From DG towards DQG, one inequality at a time: quartet MgP, (5e, 7o)

The bond length is set to 2.56 Å. H is the Coulomb Hamiltonian of 5 electrons in the 7 natural orbitals of a ⁴A₂ CASSCF/cc-pVDZ solution, with 11 inner orbitals (7 a₁, 2 b₁, 2 b₂) kept full. This finite model is defined by its integrals in double precision, and its lower bounds say nothing about the continuum.

Orbitals (C2v labels; main atomic weights):
1 (a₁): σ; P 3p 61%, Mg 3s 38%
2 (b₁), 3 (b₂): P 3pπ
4 (a₁): σ*; Mg 3s 55%, P 3p 28%
5 (a₁): σ*; Mg 3p 68%, P 3p 10%, non-valence 15%
6 (b₁), 7 (b₂): Mg 3pπ

The determinant Φ with occupations |2111000⟩ and unpaired spins up lies at −540.3157 hartree. E is H's lowest quartet eigenvalue, in millihartree (mEh) from there, and −E will be called the correlation energy. Starting from the DG lower bound, how much does each short violated inequality of type Q buy?

Energy bounds are rounded outwards (lower ones down, upper ones up). The gaps and percentages that follow come from the printed numbers.

⟨H⟩ is linear in the one- and two-electron density matrices (the moments), so its minimum under conditions that every state obeys is a lower bound, here certified in interval arithmetic. The minimizing moments are called the optimum. With annihilators a, occupations n = a†a and their total N, ⟨B†B⟩ ≥ 0 for any linear combination B of monomials aa (D), a†a† (Q) or a†a (G). With S_z = S = 3/2, the sum rules are ⟨X(N↑ − 4)⟩ = ⟨X(N↓ − 1)⟩ = ⟨XS₊⟩ = 0 for X = 1 or a†a.

Full CI (64 ⁴A₂ functions) gives a state Ψ with the leading weights |2111000⟩ 0.950, |1111100⟩ 0.017, |0111200⟩ 0.0049, |1110020⟩ 0.0034, |1110002⟩ 0.0034, |0111020⟩ 0.0031 and occupations 1.938, 0.996, 0.996, 0.995, 0.034, 0.020, 0.020. Ψ proves E ≤ −27.1724 and is numerically exact, so a lower bound's gap to that is its own slack. DG gives E ≥ −27.5278, a gap of 1.3% of the correlation energy, and DQG gives E ≥ −27.4171 (0.90%, in 0.6 s). Each step below finds a few monomials that expose a violation in the last optimum, imposes the condition on all their combinations (a small block of its matrix), and minimizes again. Progress is given as a share of the way from DG to DQG. Moments are uncertified, and those of the DG optimum include the occupations 1.936, 0.996, 0.996, 0.994, 0.034, 0.021, 0.021.

Step 1. The optimum violates Q on orbitals 2, 3 [P 3pπ] and 6, 7 [Mg 3pπ]. Take B₁ = a†₆↑a†₇↑ and B₂ = a†₂↑a†₃↑.
rounded mean of | Ψ | DG
B₁†B₁ = (1−n₆↑)(1−n₇↑) = 1 − n₆↑ − n₇↑ + n₆↑n₇↑ | 0.97310 | 0.97192
B₂†B₂ = (1−n₂↑)(1−n₃↑) = 1 − n₂↑ − n₃↑ + n₂↑n₃↑ | 0.00057 | 0.00037
B₁†B₂ = a₇↑a₆↑a†₂↑a†₃↑ = a†₂↑a†₃↑a₇↑a₆↑ | −0.02083 | −0.02484
In the last column the cross term's size exceeds the Cauchy–Schwarz limit √(0.97192×0.00037) = 0.01896. For B = B₁ + 28B₂, ⟨B†B⟩ = 0.97192 + 784×0.00037 − 56×0.02484 = −0.12904, against 0.25350 in Ψ. Then E ≥ −27.5251, up by 0.0027, and 2.4% of the way.

Step 2. The optimum violates Q on orbitals 1 [σ] and 4, 5 [σ*]. Take B₁ = a†₄↑a†₅↑ and B₂ = a†₁↑a†₅↑.
rounded mean of | Ψ | after step 1
B₁†B₁ = (1−n₄↑)(1−n₅↑) = 1 − n₄↑ − n₅↑ + n₄↑n₅↑ | 0.00927 | 0.00881
B₂†B₂ = (1−n₁↑)(1−n₅↑) = 1 − n₁↑ − n₅↑ + n₁↑n₅↑ | 0.00729 | 0.00689
B₁†B₂ = −(1 − n₅↑)a†₁↑a₄↑ | −0.00814 | −0.00794
In the last column the cross term's size exceeds the Cauchy–Schwarz limit √(0.00881×0.00689) = 0.00779. For B = B₁ + B₂, ⟨B†B⟩ = 0.00881 + 0.00689 − 2×0.00794 = −0.00018, against 0.00028 in Ψ. Then E ≥ −27.5215, up by 0.0036, and 5.7% of the way.

Step 3. The optimum violates Q on orbitals 1 [σ], 2 [P 3pπ], 4, 5 [σ*] and 6 [Mg 3pπ]. Take B₁ = a†₅↑a†₆↑, B₂ = a†₂↑a†₄↑ and B₃ = a†₁↑a†₂↑.
rounded mean of | Ψ | after step 2
B₁†B₁ = (1−n₅↑)(1−n₆↑) = 1 − n₅↑ − n₆↑ + n₅↑n₆↑ | 0.96606 | 0.96613
B₂†B₂ = (1−n₂↑)(1−n₄↑) = 1 − n₂↑ − n₄↑ + n₂↑n₄↑ | 0.00055 | 0.00127
B₃†B₃ = (1−n₁↑)(1−n₂↑) = 1 − n₁↑ − n₂↑ + n₁↑n₂↑ | 0.00060 | 0.00060
B₁†B₂ = a₆↑a₅↑a†₂↑a†₄↑ = a†₂↑a†₄↑a₆↑a₅↑ | −0.02052 | −0.02323
B₁†B₃ = a₆↑a₅↑a†₁↑a†₂↑ = a†₁↑a†₂↑a₆↑a₅↑ | 0.02076 | 0.02491
B₂†B₃ = (1 − n₂↑)a†₁↑a₄↑ | −0.00054 | −0.00019
For B = B₁ + 10B₂ − 22B₃, the last column gives ⟨B†B⟩ = 0.96613 + 100×0.00127 + 484×0.00060 − 20×0.02323 − 44×0.02491 + 440×0.00019 = −0.09351, against 0.22522 in Ψ. Then E ≥ −27.5198, up by 0.0017, and 7.2% of the way.

Step 4. The optimum violates Q on orbitals 1 [σ], 3 [P 3pπ], 5 [σ*] and 7 [Mg 3pπ]. Take B₁ = a†₅↑a†₇↑ and B₂ = a†₁↑a†₃↑.
rounded mean of | Ψ | after step 3
B₁†B₁ = (1−n₅↑)(1−n₇↑) = 1 − n₅↑ − n₇↑ + n₅↑n₇↑ | 0.96606 | 0.96615
B₂†B₂ = (1−n₁↑)(1−n₃↑) = 1 − n₁↑ − n₃↑ + n₁↑n₃↑ | 0.00060 | 0.00051
B₁†B₂ = a₇↑a₅↑a†₁↑a†₃↑ = a†₁↑a†₃↑a₇↑a₅↑ | 0.02076 | 0.02502
In the last column the cross term's size exceeds the Cauchy–Schwarz limit √(0.96615×0.00051) = 0.02220. For B = B₁ − 31B₂, ⟨B†B⟩ = 0.96615 + 961×0.00051 − 62×0.02502 = −0.09498, against 0.25554 in Ψ. Then E ≥ −27.5190, up by 0.0008, and 7.9% of the way.

Step 5. The optimum violates Q on orbitals 1 [σ], 3 [P 3pπ], 4, 5 [σ*] and 7 [Mg 3pπ]. Take B₁ = a†₅↑a†₇↑, B₂ = a†₃↑a†₄↑ and B₃ = a†₁↑a†₃↑.
rounded mean of | Ψ | after step 4
B₁†B₁ = (1−n₅↑)(1−n₇↑) = 1 − n₅↑ − n₇↑ + n₅↑n₇↑ | 0.96606 | 0.96611
B₂†B₂ = (1−n₃↑)(1−n₄↑) = 1 − n₃↑ − n₄↑ + n₃↑n₄↑ | 0.00055 | 0.00123
B₃†B₃ = (1−n₁↑)(1−n₃↑) = 1 − n₁↑ − n₃↑ + n₁↑n₃↑ | 0.00060 | 0.00064
B₁†B₂ = a₇↑a₅↑a†₃↑a†₄↑ = a†₃↑a†₄↑a₇↑a₅↑ | −0.02052 | −0.02324
B₁†B₃ = a₇↑a₅↑a†₁↑a†₃↑ = a†₁↑a†₃↑a₇↑a₅↑ | 0.02076 | 0.02488
B₂†B₃ = (1 − n₃↑)a†₁↑a₄↑ | −0.00054 | −0.00012
For B = B₁ + 11B₂ − 21B₃, the last column gives ⟨B†B⟩ = 0.96611 + 121×0.00123 + 441×0.00064 − 22×0.02324 − 42×0.02488 + 462×0.00012 = −0.10362, against 0.22333 in Ψ. Then E ≥ −27.5139, up by 0.0051, and 13% of the way.

Step 6. The optimum violates Q on orbitals 1 [σ] and 4, 5 [σ*]. Take B₁ = a†₄↑a†₅↑, B₂ = a†₁↑a†₅↑ and B₃ = a†₁↑a†₄↑.
rounded mean of | Ψ | after step 5
B₁†B₁ = (1−n₄↑)(1−n₅↑) = 1 − n₄↑ − n₅↑ + n₄↑n₅↑ | 0.00927 | 0.00917
B₂†B₂ = (1−n₁↑)(1−n₅↑) = 1 − n₁↑ − n₅↑ + n₁↑n₅↑ | 0.00729 | 0.00701
B₃†B₃ = (1−n₁↑)(1−n₄↑) = 1 − n₁↑ − n₄↑ + n₁↑n₄↑ | 0.00027 | 0.00112
B₁†B₂ = −(1 − n₅↑)a†₁↑a₄↑ | −0.00814 | −0.00802
B₁†B₃ = (1 − n₄↑)a†₁↑a₅↑ | 0.00146 | 0.00111
B₂†B₃ = −(1 − n₁↑)a†₄↑a₅↑ | −0.00134 | −0.00158
For B = 2B₁ + 3B₂ + 2B₃, the last column gives ⟨B†B⟩ = 4×0.00917 + 9×0.00701 + 4×0.00112 − 12×0.00802 + 8×0.00111 − 12×0.00158 = −0.00207, against 0.00169 in Ψ. Then E ≥ −27.5013, up by 0.0126, and 24% of the way.

Step 7. The optimum violates Q on orbitals 2, 3 [P 3pπ] and 6, 7 [Mg 3pπ]. Take B₁ = a†₆↑a†₇↑, B₂ = a†₂↑a†₇↑ and B₃ = a†₂↑a†₃↑.
rounded mean of | Ψ | after step 6
B₁†B₁ = (1−n₆↑)(1−n₇↑) = 1 − n₆↑ − n₇↑ + n₆↑n₇↑ | 0.97310 | 0.97180
B₂†B₂ = (1−n₂↑)(1−n₇↑) = 1 − n₂↑ − n₇↑ + n₂↑n₇↑ | 0.00507 | 0.00520
B₃†B₃ = (1−n₂↑)(1−n₃↑) = 1 − n₂↑ − n₃↑ + n₂↑n₃↑ | 0.00057 | 0.00061
B₁†B₂ = −(1 − n₇↑)a†₂↑a₆↑ | 0.00222 | 0.00129
B₁†B₃ = a₇↑a₆↑a†₂↑a†₃↑ = a†₂↑a†₃↑a₇↑a₆↑ | −0.02083 | −0.02433
B₂†B₃ = −(1 − n₂↑)a†₃↑a₇↑ | 0.00067 | 0.00087
For B = B₁ − 5B₂ + 31B₃, the last column gives ⟨B†B⟩ = 0.97180 + 25×0.00520 + 961×0.00061 − 10×0.00129 − 62×0.02433 − 310×0.00087 = −0.10305, against 0.12626 in Ψ. Then E ≥ −27.4949, up by 0.0064, and 30% of the way.

Step 8. The optimum violates Q on orbitals 1 [σ], 2 [P 3pπ], 5 [σ*] and 6 [Mg 3pπ]. Take B₁ = a†₅↑a†₆↑, B₂ = a†₁↑a†₆↑ and B₃ = a†₁↑a†₂↑.
rounded mean of | Ψ | after step 7
B₁†B₁ = (1−n₅↑)(1−n₆↑) = 1 − n₅↑ − n₆↑ + n₅↑n₆↑ | 0.96606 | 0.96612
B₂†B₂ = (1−n₁↑)(1−n₆↑) = 1 − n₁↑ − n₆↑ + n₁↑n₆↑ | 0.01372 | 0.01387
B₃†B₃ = (1−n₁↑)(1−n₂↑) = 1 − n₁↑ − n₂↑ + n₁↑n₂↑ | 0.00060 | 0.00073
B₁†B₂ = −(1 − n₆↑)a†₁↑a₅↑ | −0.06381 | −0.06426
B₁†B₃ = a₆↑a₅↑a†₁↑a†₂↑ = a†₁↑a†₂↑a₆↑a₅↑ | 0.02076 | 0.02424
B₂†B₃ = −(1 − n₁↑)a†₂↑a₆↑ | −0.00038 | −0.00036
For B = B₁ + 4B₂ − 27B₃, the last column gives ⟨B†B⟩ = 0.96612 + 16×0.01387 + 729×0.00073 − 8×0.06426 − 54×0.02424 + 216×0.00036 = −0.02507, against 0.07354 in Ψ. Then E ≥ −27.4947, up by 0.0002, and 30% of the way.

Step 9. The optimum violates Q on orbitals 1 [σ], 3 [P 3pπ], 5 [σ*] and 7 [Mg 3pπ]. Take B₁ = a†₅↑a†₇↑, B₂ = a†₁↑a†₇↑ and B₃ = a†₁↑a†₃↑.
rounded mean of | Ψ | after step 8
B₁†B₁ = (1−n₅↑)(1−n₇↑) = 1 − n₅↑ − n₇↑ + n₅↑n₇↑ | 0.96606 | 0.96608
B₂†B₂ = (1−n₁↑)(1−n₇↑) = 1 − n₁↑ − n₇↑ + n₁↑n₇↑ | 0.01372 | 0.01387
B₃†B₃ = (1−n₁↑)(1−n₃↑) = 1 − n₁↑ − n₃↑ + n₁↑n₃↑ | 0.00060 | 0.00072
B₁†B₂ = −(1 − n₇↑)a†₁↑a₅↑ | −0.06381 | −0.06426
B₁†B₃ = a₇↑a₅↑a†₁↑a†₃↑ = a†₁↑a†₃↑a₇↑a₅↑ | 0.02076 | 0.02421
B₂†B₃ = −(1 − n₁↑)a†₃↑a₇↑ | −0.00038 | −0.00034
For B = B₁ + 4B₂ − 27B₃, the last column gives ⟨B†B⟩ = 0.96608 + 16×0.01387 + 729×0.00072 − 8×0.06426 − 54×0.02421 + 216×0.00034 = −0.03510, against 0.07354 in Ψ. Then E ≥ −27.4943, up by 0.0004, and 30% of the way.

Step 10. The optimum violates Q on orbitals 2, 3 [P 3pπ] and 6, 7 [Mg 3pπ]. Take B₁ = a†₆↑a†₇↑, B₂ = a†₃↑a†₆↑ and B₃ = a†₂↑a†₃↑.
rounded mean of | Ψ | after step 9
B₁†B₁ = (1−n₆↑)(1−n₇↑) = 1 − n₆↑ − n₇↑ + n₆↑n₇↑ | 0.973102 | 0.971632
B₂†B₂ = (1−n₃↑)(1−n₆↑) = 1 − n₃↑ − n₆↑ + n₃↑n₆↑ | 0.005072 | 0.005186
B₃†B₃ = (1−n₂↑)(1−n₃↑) = 1 − n₂↑ − n₃↑ + n₂↑n₃↑ | 0.000567 | 0.000732
B₁†B₂ = (1 − n₆↑)a†₃↑a₇↑ | −0.002222 | −0.001256
B₁†B₃ = a₇↑a₆↑a†₂↑a†₃↑ = a†₂↑a†₃↑a₇↑a₆↑ | −0.020825 | −0.024136
B₂†B₃ = (1 − n₃↑)a†₂↑a₆↑ | −0.000670 | −0.000842
For B = B₁ + 6B₂ + 37B₃, the last column gives ⟨B†B⟩ = 0.971632 + 36×0.005186 + 1369×0.000732 − 12×0.001256 − 74×0.024136 − 444×0.000842 = −0.014548, against 0.066723 in Ψ. Then E ≥ −27.4941, up by 0.0002, and 30% of the way.

At step 10, withdrawing the block of step 1, 2, 3, 4, 5, 6, 7, 8, 9 or 10 would cost under 0.0001, under 0.0001, 0.0027, under 0.0001, 0.0027, 0.0121, 0.0002, 0.0004, 0.0004 or 0.0002 mEh. After step 10 the search finds nothing more to add. After step 10, the whole matrix still has an eigenvalue of −0.00037 in Q.